Anharmonic zero-point energy of ZnBr₂

In dimensionless normal coordinates q ∈ ℝ⁴, without rotational and Coriolis terms, model ZnBr₂ by H = Σωᵢ(pᵢ² + qᵢ²)/2 + V₃ + V₄ + 0.006Σqᵢ⁶, with pᵢ = −i∂ᵢ. In cm⁻¹, ω₁ = 393 (Zn–Br stretch), ω₂ = 212 (Zn–Br stretch), ω₃ = 81 (bend) and ω₄ = 81 (bend), and

V₃ = −26q₁²q₂ − 5.1q₂³ + 10(q₂q₃² + q₂q₄²),
V₄ = 0.46q₁⁴ + 1.5q₁²q₂² − 2(q₁²q₃² + q₁²q₄²) + 0.16q₂⁴ − (q₂²q₃² + q₂²q₄²) + 0.098(q₃⁴ + q₄⁴) + 0.2q₃²q₄².

These are the leading terms, rounded, of a fit to B3LYP/def2-TZVPP gradients, and the sextic wall is added by hand. Bound the lowest eigenvalue E. All claims are about this model, not about experiment.

Bounds, including any figure marked "at least", are rounded outwards (lower ones down, upper ones up), and the threshold for t is rounded up. Widths and percentages come from the printed numbers.

The wall is needed. Without it, the potential along q = t(0, −1, 1, 0) is 146.5t² − 4.9t³ − 0.742t⁴, negative beyond t = 11.2, so a wave packet moved out there has arbitrarily low energy.

The harmonic ground state has energy 383.5, plus ¾(0.46 + 0.16 + 0.196) + ¼(1.5 − 4 − 2 + 0.2) = −0.463 from V₄ and 0.045 from the wall. So E ≤ 383.082. At second order, V₃'s mean slopes lower this by 10.65²/424 = 0.26751, and its three-quantum states by 0.33370 (0.16934 from q₁²q₂). The result, 382.48079, is no bound.

For polynomials Wᵢ(q), ‖(∂ᵢ + Wᵢ)ψ‖² ≥ 0 says that pᵢ² ≥ ∂ᵢWᵢ − Wᵢ². So E ≥ L if the potential plus Σωᵢ(∂ᵢWᵢ − Wᵢ²)/2 − L is a sum of squares. A semidefinite program finds W and Gram matrices of sizes 10, 6, 6, 2, 6, 2, 2 and 1, which are then made exact and checked. The slack is the distance from L to the best upper bound, 382.4755, relative to the 0.607 by which the harmonic state lies above that.

terms in Wᵢ | coefficients | L | slack | time
linear | 5 | 214.4 | 27700% | 200 ms
linear, and qᵢ², qᵢ³ | 10 | 350.6 | 5250% | 100 ms
any quadratic (without qᵢ³) | 12 | 288.3 | 15500% | 200 ms
cubic in qᵢ and one other mode | 28 | 382.402 | 12% | 100 ms
any cubic | 28 | 382.402 | 12% | 100 ms

Ritz's method gives E ≤ 382.811 with up to 2 quanta (15 states), 382.4763 with up to 4 quanta (70 states) and 382.4755 with up to 6 quanta (210 states). Up to 14 quanta change none of these digits.

The last certificate's largest terms are

W₁ ≈ 0.9992q₁ − 0.0515q₁q₂ − 0.0029q₁q₃² − 0.0029q₁q₄² + 0.0013q₁q₂²
W₂ ≈ 0.9993q₂ − 0.0488 − 0.027q₁² + 0.0243q₃² + 0.0243q₄²
W₃ ≈ 0.9926q₃ + 0.0603q₂q₃ − 0.0091q₁²q₃ − 0.0041q₂²q₃ + 0.0005q₃³
W₄ ≈ 0.9926q₄ + 0.0603q₂q₄ − 0.0091q₁²q₄ − 0.0041q₂²q₄ + 0.0005q₄³

To first order, −26q₁²q₂ calls for 2·(−26)/998 = −0.052 as the coefficient of q₁q₂ in W₁; the optimum has −0.051. The dual program is a relaxation: it minimizes the energy over moments of q that obey just these inequalities. The next table gives the fall in L when one Wᵢ alone is kept linear, and uncertified moments for linear W / cubic W / the best Ritz state.

mode | loss | ⟨q⟩ | ⟨q²⟩ | ⟨q⁴⟩
1 (393) | 57 | 0 | 0.817 / 0.503 / 0.503 | 93.69 / 0.72 / 0.76
2 (212) | 34 | −0.008 / 0.050 / 0.050 | 0.888 / 0.507 / 0.506 | 51.55 / 0.76 / 0.77
3 (81) | 0.60 | 0 | 1.177 / 0.506 / 0.506 | 92.23 / 0.81 / 0.77
4 (81) | 0.60 | 0 | 1.177 / 0.506 / 0.506 | 92.23 / 0.81 / 0.77

Of the first row's slack, the second row (one-mode terms) removes 81%, and the fourth (those and pairs of modes) 99.956%. For this model of ZnBr₂, 382.402 ≤ E ≤ 382.4755, a width of 0.019% of E. The harmonic value 383.5 is too high by at least 1.0, and the second-order one is too high by at least 0.0052. With the wall raised from 0.006, the same methods give [382.486, 382.569] (width 0.083) at 0.018 and [382.69, 382.89] (width 0.20) at 0.06.

Gaps and ratios use the printed bounds unless stated. Intermediate decimals and uncertified values are each rounded from full precision. The final lower bound is the row 'any cubic', and needs its whole certificate, not just the terms printed.